A moment bootstrap for the Kondo lattice model on the two-leg ladder at n = 1/3

Spin-½ electrons move on an infinite one-dimensional lattice with sites A and B in each cell. Each site i also has a localized spin ½, labelled i′. Each cell's bonds, with the far end's cell offset in brackets, are of two types:
  α (legs): A–A(1), B–B(1), with t = 1
  β (rungs): A–B, with t = 2
Each site has three bonds.

  H = −Σ_bonds t T_ij + Σ_sites J_K S_i·S_i′,

with T_ij = Σ_σ (c†_iσ c_jσ + h.c.), n_i = n_i↑ + n_i↓ and S_i the spin at i. Here J_K = 1. There are n = 1/3 electrons per site, or 2/3 per cell, and e is the ground-state energy per site. Which families of operators raise the lower bound on e most?

Bounds on e are rounded outwards (lower ones down, upper ones up). Gaps and percentages come from the rounded bounds.

For any operators O_a, the matrix ⟨O_a† O_b⟩ is positive semidefinite. The expectation values (moments) of a ground state averaged over the symmetries of H obey this. So the least energy of all symmetric moments that do, and that have the given density, is a lower bound, which a sum of squares certifies. Sites are named by position, so B1 is site B of cell 1. The equation of motion
  [c↑(A1), H] = −[c↑(A0) + c↑(A2)] − 2 c↑(B1) + 0.5(S(A1′)·σ c(A1))↑
suggests which O to try, with σ the Pauli matrices.

Positive density matrices on single bonds, kept throughout, give e ≥ −1.50734. At that optimum the amplitudes g = ⟨c†_i↑ c_j↑⟩ around the unprimed orbital of a site have Σg² = 3 × 0.1658² ≈ 0.082, within Pauli's limit ⟨n↑⟩(1 − ⟨n↑⟩) = 0.167 × 0.833 ≈ 0.139. Operators are taken from windows: those of radius 0 to 3, counted in bonds, around the site A0 hold 1, 4, 8 and 12 sites. Taking as O every c_i and c†_i in the largest window gives −1.42750. That optimum has Σg² = 2 × 0.1453² + 0.1622² ≈ 0.069. The orbital is empty, spin up, spin down or doubly occupied with probabilities 0.667, 0.1665, 0.1665 and 0, for which Cauchy–Schwarz allows 0.1665(√0.667 + √0)² ≈ 0.111. Adding b_iσ = (2n_i,−σ − 1)c_iσ and S_i′ c_i gives −1.28761. With windows of radius 0, 1, 2 and 3 this bound is −1.50734, −1.45462, −1.30555 and −1.28761.

Upper bounds come from trial states. Uncorrelated sites, filled at random so as to minimize just the on-site terms, have energy −0.25. A Fermi sea among frozen local spins (hardly any net spin) gives e ≤ −1.23051. Matrix-product states of bond dimension 16, 40 and 100 give e ≤ −1.24347, −1.24789 and −1.24880. A gap is the distance from a lower bound to −1.24880, relative to the energy −0.25 + 1.24880 = 0.99880 gained over the uncorrelated sites.

Each round now tries every remaining family and keeps the best. One-site operators fill the window of radius 2, and the others that of radius 1, which has 3 bonds. Here a pair i, j is a bond; a triple i, j, k is any three connected sites; l is two bonds from i; ñ_i = n_i − 1. Adjoints and all spin components are included, and an index may be primed. A ground state also has ⟨[H, O]⟩ = 0, which is tried for number-conserving O of low degree whose equation needs no new moments. Each entry is the rise of the rounded lower bound, in percent of the distance 0.03881 from −1.28761 to the upper bound, and 0 stands for anything under 0.05.
family | new moments at first | round 1 | round 2 | round 3 | round 4 | round 5 | round 6
{n_i, n_i², S_i S_i′, S_i, c†_i c_j} | 108 | 0 | 0 | 0 | 0.2 | kept | kept
{c_i c_i, c_i c_j} | 16 | 0 | 0 | 0 | 0 | 0 | 0
ñ_i c_j | 62 | 0.1 | 0 | 0.1 | 0 | 0.1 | 0.1
S_i c_j | 178 | 12.3 | kept | kept | kept | kept | kept
c†_i c_j c_j | 61 | 2.1 | 0.1 | 0.1 | 0.1 | 0.1 | 0.1
S_i S_j | 32 | 0 | 0.1 | 0.4 | kept | kept | kept
S_i b_j | 178 | 2.0 | 0.2 | 0.1 | 0.2 | 0.2 | 0.2
c†_i c_j c_k | 356 | 0 | 0 | 0.1 | 0.1 | 0.1 | 0.1
c†_i c_l | 12 | 0 | 0 | 0 | 0 | 0.1 | 0
c_i c_l | 8 | 0 | 0 | 0 | 0 | 0 | 0
S_i c_l | 200 | 1.9 | 2.0 | kept | kept | kept | kept
⟨[H, O]⟩ = 0 | 0 | no equations | 0.2 | 0.2 | 0.2 | 0.3 | kept
Most of what c†_i c_j c_j offered in round 1 is also supplied by S_i c_j. Most of what S_i b_j offered in round 1 is also supplied by S_i c_j.

In the ladder each row adds to those above it. The last columns are some uncertified means at one optimum. Sums and limits use their unrounded values.
added | moments | largest matrix | seconds for this solve alone | lower bound | gap | S_i·S_i′ | T_ij on α | T_ij on β | Σg² | its Cauchy–Schwarz limit
bonds only | 69 | 10 | <0.1 | −1.50734 | 26% | −0.181 | 0.663 | 0.663 | 0.082 | 0.111
c_i | 79 | 12 | <0.1 | −1.42750 | 18% | −0.197 | 0.581 | 0.649 | 0.069 | 0.111
{b_i, S_i′ c_i} | 139 | 36 | <0.1 | −1.28761 | 3.9% | −0.092 | 0.535 | 0.661 | 0.063 | 0.138
S_i c_j | 317 | 48 | 0.2 | −1.28285 | 3.4% | −0.084 | 0.540 | 0.658 | 0.064 | 0.138
S_i c_l | 526 | 60 | 0.4 | −1.28209 | 3.3% | −0.083 | 0.541 | 0.658 | 0.064 | 0.138
S_i S_j | 552 | 60 | 0.4 | −1.28193 | 3.3% | −0.083 | 0.540 | 0.659 | 0.064 | 0.138
{n_i, n_i², S_i S_i′, S_i, c†_i c_j} | 735 | 60 | 0.6 | −1.28184 | 3.3% | −0.082 | 0.540 | 0.659 | 0.064 | 0.138
⟨[H, O]⟩ = 0 | 735 | 60 | 0.9 | −1.28174 | 3.3% | −0.085 | 0.539 | 0.658 | 0.063 | 0.138
S_i b_j | 966 | 72 | 2 | −1.28168 | 3.3% | −0.085 | 0.539 | 0.658 | 0.063 | 0.138
all the others at once | 1480 | 102 | 4 | −1.28133 | 3.3% | −0.084 | 0.539 | 0.658 | 0.063 | 0.138

From the bound −1.28168 after round 6, leaving out c_i costs 0.10807; {b_i, S_i′ c_i} costs 0.03034; S_i c_j costs 0.00389; S_i c_l costs 0.00093; S_i S_j costs 0.00030; {n_i, n_i², S_i S_i′, S_i, c†_i c_j} costs 0.00011; ⟨[H, O]⟩ = 0 costs 0.00010; S_i b_j costs 0.00006.

The gap 0.03253 of the best bound splits among the terms of H by the difference of their uncertified means:
term | coefficient per site | mean in the bound | in the best trial state | part of the gap
S_i·S_i′ | 1 | −0.0844 | −0.0659 | 0.019
T_ij on α bonds | −1 | 0.5392 | 0.5216 | 0.018
T_ij on β bonds | −1 | 0.6578 | 0.6613 | −0.004

Result: −1.28133 ≤ e ≤ −1.24880, a gap of 3.3%. The best mean-field energy found, −1.23051, is too high by 0.01829 to 0.05082.